Six electrons in a two-dimensional parabolic dot

N = 6 electrons have H = Σ½(pᵢ² + rᵢ²) + ΣV(rᵢⱼ) on ℝ², in oscillator units, with V = 0.5/r for each of 15 pair distances r. The ratio of the oscillator length to the effective Bohr radius is thus 0.5. E is the ground-state energy.

Bounds are rounded outwards (lower ones down, upper ones up), and the constants in the Onsager bound in the safe direction. Gaps come from the printed numbers.

Filling shells gives 2 × 1 + 4 × 2 = 10 for V = 0, of which 9 is internal. Keeping fractions x of the internal kinetic energy and y of the trap leaves 9√(xy).

Tangent: convexity in r² gives 1/r ≥ 3/(2 × 2.1) − r²/(2 × 2.1³). Over 15 pairs that uses 6 × 0.5/2.1³ = 0.32394 of the trap, so E ≥ 1 + 9√0.67606 + 11.25/2.1, at least 13.75.

Pairs: give them 0.4 of the kinetic energy and 0.63 of the trap, as 0.8p²/6 + 0.63r²/12 + 0.5/r each. Its levels are certified to be at least 0.5870 if even and 0.6382 if odd, and the Young diagram [2³] allows the most even pairs, (15 − 3)/2 = 6. So E ≥ 1 + 9√(0.6 × 0.37) + 6 × 0.5870 + 9 × 0.6382 ≥ 14.50. Giving them everything, as Hall and Post do, yields 14.38.

Onsager: centre a countercharge 6 on the centre of mass, ρ = 0, with surface density ∝ √(2.95² − ρ²). In the plane its potential is at least 4.5π(1 − ρ²/17.405)/2.95, and its self-energy is 10.8π/2.95. Spreading each electron on a sphere of radius 2.95/√18 costs at most √18/2.95. As field energy is positive, ΣV + 0.27534 × ½Σρᵢ² ≥ 0.5 × (17.252 − 8.630) up to rounding, so E ≥ 1 + 9√0.72466 + 4.311, at least 12.97.

From above, take the closed-shell determinant at internal frequency Ω. By relative quanta q, with 1/r in units of √(πΩ/2):
q | pairs | ⟨1/r⟩ | product
0 | 9/2 | 1 | 4.500
1 | 9 | 1/2 | 4.500
2 | 3/2 | 1/2 | 0.750
The sum is 9.750, so the energy is 1 + 4.5(Ω + 1/Ω) + 6.110√Ω, and Ω = 0.75 gives E ≤ 15.67.

Relative to the shift 15.67 − 10, the gaps are 34% for the tangent, 21% for pairs and 48% for Onsager, so 14.50 ≤ E ≤ 15.67.

For other N:
N | free | tangent point | tangent bound | radius | Onsager | Ω | upper
3 | 4 | 1.85 | 4.83 | 3 | 4.41 | 0.81 | 5.34
5 | 8 | 2.05 | 10.55 | 2.95 | 9.85 | 0.77 | 11.89
7 | 13 | 2.2 | 17.99 | 3.05 | 17.20 | 0.75 | 20.53
12 | 28 | 2.5 | 41.99 | 3.35 | 41.96 | 0.71 | 48.89